Bounding an observable with 2-RDM conditions: 5 electrons in 5 orbitals of the radical [CH]=CC

The radical C₃H₅ (SMILES [CH]=CC, with its heavy atoms numbered from the left). Bond lengths in Å: C1–C2 1.29; C1–H4 1.06. We keep 5 electrons in 5 localized ROHF/cc-pVDZ orbitals of the doublet, and freeze the other 18. Filled in the mean field: 1 = σ(C1–H4), 2 = π(C1–C2). Half filled: 3 = sp(C1). Empty: 4 = π*(C1–C2), 5 = σ*(C1–H4).

H = Σ h_pq E_pq + ½ Σ (pq|rs)(E_pq E_rs − δ_qr E_ps), where E_pq = a_p†a_q + b_p†b_q, and a and b annihilate up and down electrons. Our bounds are for this finite model, defined by these rounded integrals, with h_pq = h_qp, (pq|rs) = (qp|rs) = (rs|pq) and all others zero. All energies are in millihartree.
h11 = −2598, h22 = −1962, h33 = −2085, h44 = −1692, h55 = −1639, h13 = −26, h15 = −248, h24 = −301, h35 = 17
(11|11) = 705, (11|22) = 371, (11|33) = 469, (11|44) = 399, (11|55) = 649, (22|22) = 461, (22|33) = 404, (22|44) = 469, (22|55) = 370, (33|33) = 569, (33|44) = 425, (33|55) = 460, (44|44) = 507, (44|55) = 396, (55|55) = 655
(12|12) = 20, (13|13) = 47, (14|14) = 32, (15|15) = 147, (23|23) = 17, (24|24) = 133, (25|25) = 12, (34|34) = 22, (35|35) = 33, (45|45) = 19
(11|13) = −23, (11|15) = 23, (11|24) = 119, (11|35) = 30, (22|13) = 4, (22|15) = 74, (22|24) = −1, (22|35) = −25, (33|13) = 45, (33|15) = 95, (33|24) = 97, (33|35) = −10, (44|13) = 11, (44|15) = 86, (44|24) = −7, (44|35) = −20, (55|13) = −29, (55|15) = 3, (55|24) = 111, (55|35) = 23
(12|14) = 24, (12|23) = 6, (12|25) = 13, (12|34) = 8, (12|45) = 17, (13|15) = 27, (13|24) = 10, (13|35) = 13, (14|23) = 8, (14|25) = 16, (14|34) = 13, (14|45) = 21, (15|24) = 35, (15|35) = −31, (23|25) = 1, (23|34) = 17, (23|45) = 3, (24|35) = 6, (25|34) = 3, (25|45) = 14, (34|45) = 6

We want two-sided bounds on A = n4 + n5, the number of electrons excited into π*(C1–C2) and σ*(C1–H4), in the lowest doublet. Which conditions matter for it? The variational 2-RDM (two-electron reduced density matrix) lower bound, or bootstrap, is a semidefinite program. Its unknowns are the one- and two-body moments (expectation values), and it minimizes ⟨H⟩ under conditions that the true state meets. The moments that it finds, the minimizer, need not be those of any state. They can be taken real, and averaged over spin rotations and the changes of orbitals' signs that leave H unchanged. For an open shell, averaging over rotations makes the program smaller but the bound weaker. We start with the sum rules ⟨N⟩ = 5, ⟨E_pq N⟩ = 5⟨E_pq⟩ and ⟨S²⟩ = ¾, and with ⟨O†O⟩ ≥ 0 for every O that removes two electrons (the P condition), adds two (Q) or moves one (G). To bound A, we minimize ⟨A⟩ or ⟨−A⟩ instead, with the ceiling ⟨H⟩ ≤ −6955.22, which is just above the energy of CI in the configurations 22100, 20120, 21110, 02102, 11111, 12101, 12002, 02201, 11210, 02120, 00122 and 12020. We build several such CI states with the help of the exact eigenvector, and pick one with a small error. At each step we try further conditions, going on to larger ones, up to a limit, if none gains much. We shortlist them by their results, and from that list keep the cheapest that narrows the range at least half as much as the best. Tables also give the gain in the energy bound.

For orbital 1, say, α1 = a1†a1, β1 = b1†b1, α1′ = 1 − α1, n1 = E11, m1 = 2 − n1, q1 = n1 − 1, S1 is its spin, and z1, s1 and d1 project on zero, single and double occupation. A configuration lists the number of electrons in each orbital. We compare with a trial state, here the lowest doublet eigenvector, at −6955.578. Its main configurations, with their weights rounded down, are 22100 95.0%, 20120 3.1%, 21110 0.80%, 02102 0.58%, 11111 0.18%, 12101 0.05%. Numbers are computed in floating point unless they are called proved. Proved bounds are rounded outwards. Unproved energies and gains can be off by 1 in their last digit, as we round them so that they add up. Working uses the printed numbers, an expectation value given without working uses the unrounded moments, and a 0 may be a small number rounded.

The trial state has ⟨A⟩ = 0.0904. Adding λA to H, made Hermitian, would change its energy by λ⟨A⟩ − ½χλ² to second order, with χ = 0.429 per hartree. So actual states with a small extra energy g can shift ⟨A⟩ by about √(2χg). P, Q and G bound the energy by −6961.053, which is g = 5.833 below the ceiling, and that suggests a range of ±0.0707. Diagonalizing H + λA for all λ shows that actual doublet states within that g shift it by −0.0564 and +0.0851 at most.

Step 1. The range is 0.0402 to 0.1894, a width of 0.1492. We always look at the end that is further from the trial state's value. Here that is the upper end, the minimizer of ⟨−A⟩. We show a few of the moments, rounded, in units of 10⁻⁴. We mostly pick ones that differ a lot from the trial state's, or that A or a test below depends on.
moment | meaning | trial state | minimizer
d5 | σ*(C1–H4) doubly occupied | 67 | 129
m2 | holes in π(C1–C2) | 735 | 1620
n4 | electrons in π*(C1–C2) | 742 | 1626
n5 | electrons in σ*(C1–H4) | 162 | 268
z1 | σ(C1–H4) empty | 68 | 130
m2n4 | holes in π(C1–C2) times electrons in π*(C1–C2) | 1367 | 3048
E42² | a pair from π(C1–C2) to π*(C1–C2) | −3480 | −4943
Against the trial state, the minimizer changes the terms of H that move no electrons by +40.78. Among the others, it saves most on moving a pair from π(C1–C2) to π*(C1–C2) (−19.45), then an electron from π(C1–C2) to π*(C1–C2) (−6.16), then a pair from σ(C1–H4) to σ*(C1–H4) (−5.94).

To find the numbered tests, we scan thousands of simple inequalities at the minimizer, and pick a few that it breaks, favouring short ones with a large estimated gain.

Erdahl's T1 condition is ⟨O†O + OO†⟩ ≥ 0 for any sum O of products of three annihilators. The three-body terms cancel.
(1) This tests the amplitude for moving an electron from π(C1–C2) to π*(C1–C2) with the T1 operators u = a2b3a4, v = a2b2a3 and w = a3a4b4, writing (u,v) for ⟨u†v + vu†⟩.
(u,u) = ⟨α2β3α4 + α2′β3′α4′⟩ = ⟨¼ m2 + ¼ n4 − ¼ m2q3 − ¼ m2n4 + ¼ q3n4 − ⅓ S2·S3 + ⅓ S2·S4 − ⅓ S3·S4⟩ = ¼(1620) + ¼(1626) − ¼(46) − ¼(3048) + ¼(36) − ⅓(−43) + ⅓(39) − ⅓(−94) ≈ 106
(v,v) = ⟨α2β2α3 + α2′β2′α3′⟩ = ⟨½ − ½ m2 + ½ q3 + z2 − ½ m2q3⟩ = 5000 − ½(1620) + ½(7) + 716 − ½(46) = 4886.5
(w,w) = ⟨α3α4β4 + α3′α4′β4′⟩ = ⟨½ − ½ q3 − ½ n4 + d4 + ½ q3n4⟩ = 5000 − ½(7) − ½(1626) + 728 + ½(36) = 4929.5
(u,v) = ⟨a4†b3†b2a3⟩ = ⟨⅙ E42 + ⅙ E42q3 + ⅓ E32E43⟩ = ⅙(−95) + ⅙(−6) + ⅓(−2777) = −942.5
(u,w) = ⟨−a3†b4†b3a2⟩ = ⟨−⅙ E42 − ⅙ E42q3 − ⅓ E32E43⟩ = −⅙(−95) − ⅙(−6) − ⅓(−2777) = 942.5
(v,w) = ⟨a4†b4†b2a2⟩ = ⟨½ E42²⟩ = ½(−4943) = −2471.5
For O = 8u + v − w, (O,O) = 64(106) + 4886.5 + 4929.5 + 16(−942.5) − 16(942.5) − 2(−2471.5) = −8617, which is impossible. The trial state gives 3575.

(2) W = 3 S4·S5 − S3·S5 vanishes unless σ*(C1–H4) has an unpaired electron. If only orbital 4 has one too, W ≥ −9/4, and if only 3 has, W ≥ −¼. If both have, W is ½ in the quartet and −½ ± ½√13 in the doublets. So, rounding down, W ≥ −(19/8) s5.
⟨(19/8) s5 + 3 S4·S5 − S3·S5⟩ = (19/8)(10) + 3(−26) − 13 ≈ −67, which is impossible. The trial state gives 31.

(3) An odd number of electrons in π(C1–C2) leaves a net spin. With Y = m2 − 1 and T = 2 S1 + S2, Y + 2Tz is odd, so its square is at least 1, and averaging over rotations gives 3Y² + 4T² ≥ 3.
⟨Y²⟩ = ⟨1 − m2 + 2 z2⟩ = 10000 − 1620 + 2(716) = 9812
⟨T²⟩ = ⟨3 s1 + ¾ s2 + 4 S1·S2⟩ = 3(21) + ¾(187) + 4(−37) ≈ 55
⟨3Y² + 4T² − 3⟩ = 3(9812) + 4(55) − 30000 = −344, which is impossible. The trial state gives 157.

T2 is like T1, but for products of a creator followed by two annihilators. Braces limit O to some orbitals. Three sets in braces give the orbitals for each of O's three factors. We can ask that a few orbitals have a positive reduced density matrix, with only the electron numbers and spins that the other orbitals can complete. Its higher moments are new unknowns, shared with any other condition on those orbitals. A triangle inequality says that the probabilities of an occupation pattern on three spin orbitals and of its opposite have a nonnegative sum. The Brillouin conditions are ⟨[H, E_pq]⟩ = 0, which holds in any eigenstate.
A condition's cost is its number of Lagrange multipliers: one for an equation or inequality, and r(r + 1)/2 for each spin block with r rows, which makes 1000 for P, Q and G.
To search for good orbitals for a type of condition, we estimate the gains of many choices for the end that we look at, solve with up to three of the most promising, and list the best for that end. Other candidates may just take the orbitals of a numbered test. In all we solve with 12 conditions, and list 9.
condition | cost | energy gain | least ⟨A⟩ | greatest ⟨A⟩ | width
Brillouin conditions | 10 | 0.000 | 0.0402 | 0.1893 | 0.1491
density matrix of {1,2} | 15 | 0.029 | 0.0402 | 0.1884 | 0.1482
T1 on {2,3,4} | 37 | 1.100 | 0.0435 | 0.1744 | 0.1309
T1 on {2,4}{2,4}{1,3,4} | 58 | 1.358 | 0.0449 | 0.1726 | 0.1277
(2) for every choice of orbitals | 60 | 0.062 | 0.0403 | 0.1875 | 0.1472
T2 on {2,4}†{1,3}{2,4} | 172 | 1.349 | 0.0451 | 0.1736 | 0.1285
density matrices of {1,2,4} and {2,3,4} | 206 | 1.654 | 0.0456 | 0.1687 | 0.1231
T1 on {1,2,3,4} | 220 | 1.980 | 0.0467 | 0.1642 | 0.1175
all triangle inequalities | 240 | 0.111 | 0.0405 | 0.1869 | 0.1464
The Brillouin conditions close 0% of the energy gap, and under 1% of the range. We keep T1 on {2,3,4}.

Step 2. We look at the upper end, the minimizer of ⟨−A⟩.
moment | meaning | trial state | minimizer
n4 | electrons in π*(C1–C2) | 742 | 1483
n5 | electrons in σ*(C1–H4) | 162 | 261
z1 | σ(C1–H4) empty | 68 | 130
S3·S5 | spin correlation of sp(C1) and σ*(C1–H4) | −3 | 26
E42² | a pair from π(C1–C2) to π*(C1–C2) | −3480 | −4668

(4) W = S1·S2 − S1·S3 vanishes unless σ(C1–H4) has an unpaired electron. If only orbital 2 has one too, W ≥ −¾, and if only 3 has, W ≥ −¼. If both have, W is 0 in the quartet and ±½√3 in the doublets. So, rounding down, W ≥ −⅞ s1.
⟨⅞ s1 + S1·S2 − S1·S3⟩ = ⅞(15) + (−34) − 25 ≈ −46, which is impossible. The trial state gives 15.8.

(5) The spin of sp(C1) can couple to σ*(C1–H4) only while that holds one electron, and S3·S5 is −¾ in a singlet and ¼ in a triplet. So S3·S5 ≤ ¼ s5.
⟨¼ s5 − S3·S5⟩ = ¼(14) − 26 = −22.5, which is impossible. The trial state gives 10.4.

Doublet or quartet limits O to that spin.
We solve with 22 conditions, and list 10. From a long list like this one we also drop some at random, but never the best of all for that end.
condition | cost | energy gain | least ⟨A⟩ | greatest ⟨A⟩ | width
(4) alone | 1 | 0.109 | 0.0438 | 0.1731 | 0.1293
(5) alone | 1 | 0.042 | 0.0436 | 0.1737 | 0.1301
Brillouin conditions | 10 | 0.001 | 0.0435 | 0.1744 | 0.1309
density matrix of {3,5} | 15 | 0.067 | 0.0436 | 0.1734 | 0.1298
quartet T2 on {1,2,3} | 45 | 0.213 | 0.0441 | 0.1716 | 0.1275
(4) for every choice of orbitals | 60 | 0.227 | 0.0442 | 0.1718 | 0.1276
T1 on {1,2}{1,3}{3,5} | 88 | 0.550 | 0.0453 | 0.1681 | 0.1228
quartet T2 on {1,2,4,5} | 300 | 0.838 | 0.0463 | 0.1649 | 0.1186
T2 on {1,3,5}†{1,5}{1,2,4,5} | 786 | 2.000 | 0.0517 | 0.1501 | 0.0984
all of T1 | 875 | 3.858 | 0.0662 | 0.1214 | 0.0552
We keep all of T1.

T2′ extends T2 by letting each of its two squares add its own single annihilators, on any of the same orbitals, to O.
For comparison, we add whole conditions to P, Q and G in place of ours.
condition | cost | energy gap | width | width with the Brillouin conditions too
all of T1 | 875 | 0.517 | 0.0553 | 0.0553
all of T2′ | 10455 | 0.066 | 0.0382 | 0.0382

For the member of the multiplet with Sz = S, which S₊ annihilates, instead of the average over rotations, P, Q and G alone would cost 2795 and leave an energy gap of 2.148.

For the conditions that we kept, the Lagrange multipliers write A and −A as constants plus terms with nonnegative expectation values (sum-of-squares certificates, too long to print). Rounding them and the trial state, checking in exact arithmetic and rounding the result outwards proves 0.0661 ≤ ⟨A⟩ ≤ 0.1215.